# Bounds from the two-particle reduced Hamiltonian: 4 electrons in 4 orbitals of thioformamide with its H4–N–C–S dihedral at 0°

Thioformamide (CH₃NS, SMILES NC=S), with its H4–N–C–S dihedral at 0°. Bond lengths in Å: N–C 1.34; C–S 1.63. We keep 4 electrons in 4 localized RHF/def2-SVP orbitals, and freeze the other 28. Filled in the mean field: 1 = σ(N–C), 2 = π(C–S). Empty: 3 = π*(N–C–S), 4 = σ*(N–C).

H = Σ h_pq E_pq + ½ Σ (pq|rs) (E_pq E_rs − δ_qr E_ps), where E_pq = a†_p↑ a_q↑ + a†_p↓ a_q↓. It is defined by these rounded integrals, in units of 10 millihartree, with h_pq = h_qp and (pq|rs) = (qp|rs) = (rs|pq). Any others are zero.
h11 = −241, h22 = −138, h33 = −137, h44 = −114, h14 = 3, h23 = 18
(11|11) = 81, (11|22) = 29, (11|33) = 46, (11|44) = 71, (22|22) = 42, (22|33) = 36, (22|44) = 31, (33|33) = 47, (33|44) = 48, (44|44) = 69
(13|13) = 2, (14|14) = 16, (23|23) = 9, (24|24) = 1, (34|34) = 3
(11|14) = 5, (11|23) = −11, (22|14) = −4, (22|23) = 3, (33|14) = −5, (33|23) = −8, (44|14) = 2, (44|23) = −11
(12|13) = −1, (12|24) = −1, (12|34) = 1, (13|24) = 1, (13|34) = −2, (14|23) = 2, (24|34) = −1

Proved bounds are rounded outwards, and the gaps between them come from the printed numbers. Means, estimates and other approximate numbers below are rounded one at a time, so a list of them can miss its exact total in the last digit, and one that shows as zero may just be small. The bounds and gains that are used to compare choices come from unrounded coefficients, so a proof with rounded ones can differ from them. Choices that are combined are tuned again together, so their gains do not simply add.

The aim is to bound the lowest energy E of 4 electrons from below, with a proof that diagonalizes only a two-particle matrix.

## A trial state

H is small enough to diagonalize numerically, so we use the ground state and its energy to choose a short trial state, allowing up to nine configurations and 36 determinants in all. For an upper bound, mix these configurations, where |2↑↓0⟩ means a†_1↑ a†_1↓ a†_2↑ a†_3↓ acting on the vacuum, and so on:
φ1 = |2200⟩
φ2 = |2020⟩
φ3 = |0202⟩
φ4 = |2↑↓0⟩ − |2↓↑0⟩
The determinant |2200⟩ has the energy −2·241 − 2·138 + 81 + 42 + 4·29 = −519. By the Slater–Condon rules, the lower triangle of ⟨φi|H + 519|φj⟩ is
φ1: 0
φ2: 9, 71
φ3: 16, 0, 248
φ4: 0, −22, 0, 72
Take ψ = 50 φ1 − 7 φ2 − 3 φ3 − 2 φ4. Then ⟨ψ|H + 519|ψ⟩ = −5717 and ⟨ψ|ψ⟩ = 2566, so E ≤ −519 − 5717/2566 ≤ −521.22.

## Putting every pair in the lowest pair state

Each of N particles belongs to N − 1 pairs, so H is the sum over all pairs of M/(N − 1), where M = h(1) + h(2) + (N − 1) v(1, 2) is Coleman's reduced Hamiltonian for two particles, and v is the repulsion. If M's lowest eigenvalue is m, then M − m is a sum of projectors on pair states, each of which contributes the square of an operator that removes a pair. There are N(N − 1)/2 pairs, so E ≥ N m/2.

Write s12 for the singlet pair state of orbitals 1 and 2, t12 for their triplets, and so on. The diagonal of M is 2 h_pp + (N − 1)(pp|pp) for s_pp, and h_pp + h_qq + (N − 1)((pp|qq) ± (pq|pq)) for s_pq and t_pq. All eigenvalues below include the off-diagonal elements too, and were bounded in exact arithmetic.

With N = 4 electrons, the diagonal is
s11 −239, s12 −292, s13 −234, s14 −94, s22 −150, s23 −140, s24 −156, s33 −133, s34 −98, s44 −21
t12 −292, t13 −246, t14 −190, t23 −194, t24 −162, t34 −116
Its lowest singlet and triplet eigenvalues are at least −297.77 and −295.15, so E ≥ −2·297.77 = −595.54.

The same can be done with the 4 holes. The completely filled state has the energy −39. Holes repel each other as electrons do, and their one-particle matrix is minus the Fock matrix of that state, h′_pq = −h_pq − Σ_r (2 (pq|rr) − (pr|rq)):
h′11 = −114, h′22 = −86, h′33 = −156, h′44 = −235, h′14 = 5, h′23 = 29

With N = 4 holes, the diagonal is
s11 15, s12 −113, s13 −126, s14 −88, s22 −46, s23 −107, s24 −225, s33 −171, s34 −238, s44 −263
t12 −113, t13 −138, t14 −184, t23 −161, t24 −231, t34 −256
Its lowest singlet and triplet eigenvalues are at least −272.54 and −256.23, so E ≥ −39 − 2·272.54 = −584.08.

Holes do better, so go on with holes. The bound is still about 62.9 below the upper bound.

## Limits on how the pairs can be distributed

From now on let s12 and t12 also stand for the mean numbers of hole pairs in those states, and n1 for the mean number of holes in orbital 1. Counting pairs gives 3 n1 = 2 s11 + Σ_q (s1q + t1q), over q ≠ 1. The bound lets all 6 pairs sit in one state, which fermions can't do. None of these quantities can be negative:
- 3 − Σ s, summed over all singlet states, which is half the excess of the total spin squared over its least value.
- 1 − n_p + s_pp, 2 − n_p − n_q + 2 s_pq and 6 − 3 n_p − 3 n_q + 2 t_pq, from squaring the operators that add a pair of holes (the D condition).
- n_p − 2 s_pp, n_p + s_pq − t_pq and 3 n_p − 3 s_pq − t_pq, from squaring the operators that flip a spin in p, or move a particle from p to q without or with a spin matrix (the G condition).
Subtracting any positive multiples of them from H only lowers it, and changes only the diagonal of M and a constant. Subtracting x s_pq or x t_pq lowers that element by 3x, and subtracting x n_p lowers each element by x for each of its particles in p.

Optimizing all 45 quantities together shows that they could raise the bound to about −530.10 (computed, not proved), and we look for a short proof that comes close to that. We add a few quantities at a time, and stop when the rest would close little of the gap to the upper bound.

## Round 1

The bound so far would be reached by about these numbers of pairs, after sharing out any under 0.1 among the rest:
s11 = 0.15, s44 = 5.85
They imply n ≈ (0.10, 0.00, 0.00, 3.90), against (0.01, 0.04, 1.96, 1.99) in ψ. That puts more than two holes in orbital 4. By itself a quantity can help only if it is negative for these numbers, and it can be used most heavily if it is nearly zero in ψ. Each table has a selection of the quantities not yet subtracted. Of those that are clearly negative, it has up to seven that are most negative compared with their effect on M, and any with Σ s. Of those that are clearly positive, it has the one that is smallest in ψ. The last column is what each quantity would add alone, with the best multiples (computed, not proved).

| quantity | for these numbers | in ψ | gain |
| --- | --- | --- | --- |
| 3 − Σ s | −3.00 | 0.00 | 16.3 |
| n4 − 2 s44 | −7.80 | 0.00 | 25.9 |
| n1 + s13 − t13 | 0.10 | 0.00 | 0.0 |
| 2 − n1 − n4 + 2 s14 | −2.00 | 0.00 | 32.6 |
| 6 − 3 n1 − 3 n4 + 2 t14 | −6.00 | 0.00 | 32.6 |
| 2 − n2 − n4 + 2 s24 | −1.90 | 0.01 | 14.1 |
| 6 − 3 n2 − 3 n4 + 2 t24 | −5.70 | 0.02 | 32.5 |
| 6 − 3 n3 − 3 n4 + 2 t34 | −5.70 | 0.00 | 15.9 |

Optimizing these together, and leaving out those that add little, leads us to subtract
5.6(6 − 3 n1 − 3 n4 + 2 t14)

This leaves the constant 33.6 to pay, and the diagonal of M becomes
s11 48.6, s12 −96.2, s13 −109.2, s14 −54.4, s22 −46, s23 −107, s24 −208.2, s33 −171, s34 −221.2, s44 −229.4
t12 −96.2, t13 −121.2, t14 −184, t23 −161, t24 −214.2, t34 −239.2
Its lowest singlet and triplet eigenvalues are at least −239.33 and −239.43, so E ≥ −39 − 2·239.43 − 33.6 = −551.46.

## Round 2

The bound so far would be reached by about these numbers of pairs, after sharing out any under 0.1 among the rest:
t34 = 6
They imply n ≈ (0.00, 0.00, 2.00, 2.00).

| quantity | for these numbers | in ψ | gain |
| --- | --- | --- | --- |
| 3 − Σ s | 3.00 | 0.00 | 0.0 |
| 1 − n3 + s33 | −1.00 | 0.02 | 16.1 |
| 1 − n4 + s44 | −1.00 | 0.00 | 16.2 |
| 2 − n3 − n4 + 2 s34 | −2.00 | 0.00 | 4.9 |
| n3 + s34 − t34 | −4.00 | 0.01 | 9.7 |
| n4 + s34 − t34 | −4.00 | 0.04 | 9.6 |

Optimizing these together with the ones subtracted earlier, and leaving out those that add little, leads us to subtract, in all,
11.5(1 − n4 + s44) + 16.9(6 − 3 n1 − 3 n4 + 2 t14) + 2.4(n3 + s34 − t34)

This leaves the constant 112.9 to pay, and the diagonal of M becomes
s11 116.4, s12 −62.3, s13 −77.7, s14 24.9, s22 −46, s23 −109.4, s24 −162.8, s33 −175.8, s34 −185.4, s44 −173.1
t12 −62.3, t13 −89.7, t14 −172.5, t23 −163.4, t24 −168.8, t34 −189
Its lowest singlet and triplet eigenvalues are at least −189.3 and −189.27, so E ≥ −39 − 2·189.3 − 112.9 = −530.5.

## Where the slack is

As we saw, all the quantities together give about −530.10. They only change the diagonal of M. The full D, Q and G conditions, whose squares also mix different orbitals, would give about −521.45 with the same limit on the spin (both computed, not proved).

The lower bound is at most 9.28 below the upper bound. Evaluating each nonnegative part in ψ shows where that slack lies.

| part | slack |
| --- | --- |
| 11.5(1 − n4 + s44) | 0.04 |
| 16.9(6 − 3 n1 − 3 n4 + 2 t14) | 0.00 |
| 2.4(n3 + s34 − t34) | 0.02 |
| the pairs above the lowest eigenvalue of M | 9.21 |
| rounding of the total and of the rows above | 0.01 |

## Result

So −530.50 ≤ E ≤ −521.22 is proved for this Hamiltonian. The window is 9.28 wide (about 93 millihartree). Diagonalizing in floating point gives E ≈ −521.36, which isn't part of the proof.

# The same method for two C–H σ bonds and one lone pair of trimethylamine with the three bonds at N each 8° out of plane

Trimethylamine (C₃H₉N, SMILES CN(C)C, with its heavy atoms numbered from the left), with the three bonds at N each 8° out of plane. Bond lengths in Å: C4–H11, C4–H12 1.09. We keep 6 electrons in 5 delocalized RHF/6-31G orbitals, named by their main parts, and freeze the other 28. Filled in the mean field: 1 = σ(C4–H11) + σ(C4–H12), 2 = σ(C4–H11) − σ(C4–H12), 3 = p(N). Empty: 4 = σ*(C4–H11) + σ*(C4–H12), 5 = σ*(C4–H11) − σ*(C4–H12).

H = Σ h_pq E_pq + ½ Σ (pq|rs) (E_pq E_rs − δ_qr E_ps), where E_pq = a†_p↑ a_q↑ + a†_p↓ a_q↓. It is defined by these rounded integrals, in units of 5 millihartree, with h_pq = h_qp and (pq|rs) = (qp|rs) = (rs|pq). Any others are zero.
h11 = −566, h22 = −510, h33 = −432, h44 = −367, h55 = −362, h13 = −5, h14 = −58, h25 = −39, h34 = −4
(11|11) = 119, (11|22) = 105, (11|33) = 56, (11|44) = 112, (11|55) = 102, (22|22) = 105, (22|33) = 56, (22|44) = 101, (22|55) = 104, (33|33) = 131, (33|44) = 54, (33|55) = 57, (44|44) = 111, (44|55) = 102, (55|55) = 109
(12|12) = 27, (13|13) = 3, (14|14) = 23, (15|15) = 10, (23|23) = 1, (24|24) = 14, (25|25) = 24, (34|34) = 1, (35|35) = 1, (45|45) = 21
(11|13) = 8, (11|14) = 18, (11|25) = 4, (11|34) = −1, (22|13) = 6, (22|14) = 8, (22|25) = 7, (22|34) = −2, (33|13) = −10, (33|14) = 5, (33|25) = 8, (33|34) = 7, (44|13) = 7, (44|14) = 15, (44|25) = 2, (44|34) = −1, (55|13) = 6, (55|14) = 9, (55|25) = 11, (55|34) = −2
(12|15) = −8, (12|23) = 5, (12|24) = −12, (12|35) = −2, (12|45) = 22, (13|14) = 1, (13|25) = −2, (13|34) = −1, (14|25) = 16, (14|34) = 3, (15|23) = −2, (15|24) = 11, (15|35) = 2, (15|45) = −10, (23|24) = −2, (23|45) = 4, (24|35) = 2, (24|45) = −13, (25|34) = 2, (35|45) = −2

The aim is to bound the lowest energy E of 6 electrons from below, with a proof that diagonalizes only a two-particle matrix.

## A trial state

H is small enough to diagonalize numerically, so we use the ground state and its energy to choose a short trial state, allowing up to nine configurations and 36 determinants in all. For an upper bound, mix these configurations, where |↑↓2↑↓⟩ means a†_1↑ a†_2↓ a†_3↑ a†_3↓ a†_4↑ a†_5↓ acting on the vacuum, and so on:
φ1 = |22200⟩
φ2 = |↑↓2↑↓⟩ − |↑↓2↓↑⟩ − |↓↑2↑↓⟩ + |↓↑2↓↑⟩
φ3 = |20202⟩
φ4 = |02220⟩
φ5 = |20220⟩
φ6 = |02202⟩
The determinant |22200⟩ has the energy −2·566 − 2·510 − 2·432 + 119 + 105 + 131 + 4·105 + 4·56 + 4·56 − 2·27 − 2·3 − 2·1 = −1855. By the Slater–Condon rules, the lower triangle of ⟨φi|H + 1855|φj⟩ is
φ1: 0
φ2: −54, 1582
φ3: 24, 56, 326
φ4: 23, 56, 0, 396
φ5: 14, 66, 21, 27, 320
φ6: 10, 66, 27, 21, 0, 408
Take ψ = 50 φ1 + 2 φ2 − 4 φ3 − 3 φ4 − 2 φ5 − φ6. Then ⟨ψ|H + 1855|ψ⟩ = −15662 and ⟨ψ|ψ⟩ = 2546, so E ≤ −1855 − 15662/2546 ≤ −1861.15.

## Putting every pair in the lowest pair state

All eigenvalues below include the off-diagonal elements too, and were bounded in exact arithmetic.

With N = 6 electrons, the diagonal is
s11 −537, s12 −416, s13 −703, s14 −258, s15 −368, s22 −495, s23 −657, s24 −302, s25 −232, s33 −209, s34 −524, s35 −504, s44 −179, s45 −114, s55 −179
t12 −686, t13 −733, t14 −488, t15 −468, t23 −667, t24 −442, t25 −472, t34 −534, t35 −514, t45 −324
Its lowest singlet and triplet eigenvalues are at least −734.17 and −737.9, so E ≥ −3·737.9 = −2213.7.

The same can be done with the 4 holes. The completely filled state has the energy −753. Holes repel each other as electrons do, and their one-particle matrix is minus the Fock matrix of that state, h′_pq = −h_pq − Σ_r (2 (pq|rr) − (pr|rq)):
h′11 = −240, h′22 = −261, h′33 = −139, h′44 = −423, h′55 = −421, h′13 = −21, h′14 = −42, h′25 = −28, h′34 = 5

With N = 4 holes, the diagonal is
s11 −123, s12 −105, s13 −202, s14 −258, s15 −325, s22 −207, s23 −229, s24 −339, s25 −298, s33 115, s34 −397, s35 −386, s44 −513, s45 −475, s55 −515
t12 −267, t13 −220, t14 −396, t15 −385, t23 −235, t24 −423, t25 −442, t34 −403, t35 −392, t45 −601
Its lowest singlet and triplet eigenvalues are at least −593.24 and −604.53, so E ≥ −753 − 2·604.53 = −1962.06.

Holes do better, so go on with holes. The bound is still about 100.9 below the upper bound.

## Limits on how the pairs can be distributed

From now on let s12 and t12 also stand for the mean numbers of hole pairs in those states, and n1 for the mean number of holes in orbital 1. Counting pairs gives 3 n1 = 2 s11 + Σ_q (s1q + t1q), over q ≠ 1. None of these quantities can be negative:
- 3 − Σ s, summed over all singlet states, which is half the excess of the total spin squared over its least value.
- 1 − n_p + s_pp, 2 − n_p − n_q + 2 s_pq and 6 − 3 n_p − 3 n_q + 2 t_pq, from squaring the operators that add a pair of holes (the D condition).
- n_p − 2 s_pp, n_p + s_pq − t_pq and 3 n_p − 3 s_pq − t_pq, from squaring the operators that flip a spin in p, or move a particle from p to q without or with a spin matrix (the G condition).
Subtracting x s_pq or x t_pq lowers that element by 3x, and subtracting x n_p lowers each element by x for each of its particles in p.

Optimizing all 71 quantities together shows that they could raise the bound to about −1920.50 (computed, not proved), and we look for a short proof that comes close to that.

## Round 1

The bound so far would be reached by about these numbers of pairs, after sharing out any under 0.1 among the rest:
t45 = 6
They imply n ≈ (0.00, 0.00, 0.00, 2.00, 2.00), against (0.01, 0.02, 0.00, 1.98, 1.98) in ψ. The last column is what each quantity would add alone, with the best multiples (computed, not proved).

| quantity | for these numbers | in ψ | gain |
| --- | --- | --- | --- |
| 3 − Σ s | 3.00 | 0.00 | 0.0 |
| 1 − n4 + s44 | −1.00 | 0.01 | 7.6 |
| 1 − n5 + s55 | −1.00 | 0.01 | 7.7 |
| 2 − n4 − n5 + 2 s45 | −2.00 | 0.01 | 33.8 |
| n4 + s45 − t45 | −4.00 | 0.03 | 14.9 |
| n5 + s45 − t45 | −4.00 | 0.02 | 15.0 |

Optimizing these together, and leaving out those that add little, leads us to subtract
7.1(1 − n4 + s44) + 17.2(2 − n4 − n5 + 2 s45)

This leaves the constant 41.5 to pay, and the diagonal of M becomes
s11 −123, s12 −105, s13 −202, s14 −233.7, s15 −307.8, s22 −207, s23 −229, s24 −314.7, s25 −280.8, s33 115, s34 −372.7, s35 −368.8, s44 −485.7, s45 −536.7, s55 −480.6
t12 −267, t13 −220, t14 −371.7, t15 −367.8, t23 −235, t24 −398.7, t25 −424.8, t34 −378.7, t35 −374.8, t45 −559.5
Its lowest singlet and triplet eigenvalues are at least −563.37 and −563.46, so E ≥ −753 − 2·563.46 − 41.5 = −1921.42.

## Where the slack is

As we saw, all the quantities together give about −1920.50. They only change the diagonal of M. The full D, Q and G conditions, whose squares also mix different orbitals, would give about −1861.70 with the same limit on the spin (both computed, not proved).

The lower bound is at most 60.27 below the upper bound.

| part | slack |
| --- | --- |
| 7.1(1 − n4 + s44) | 0.04 |
| 17.2(2 − n4 − n5 + 2 s45) | 0.22 |
| the pairs above the lowest eigenvalue of M | 60.02 |
| rounding of the total and of the rows above | −0.01 |

## Result

So −1921.42 ≤ E ≤ −1861.15 is proved for this Hamiltonian. The window is 60.27 wide (about 301 millihartree). Diagonalizing in floating point gives E ≈ −1861.49, which isn't part of the proof.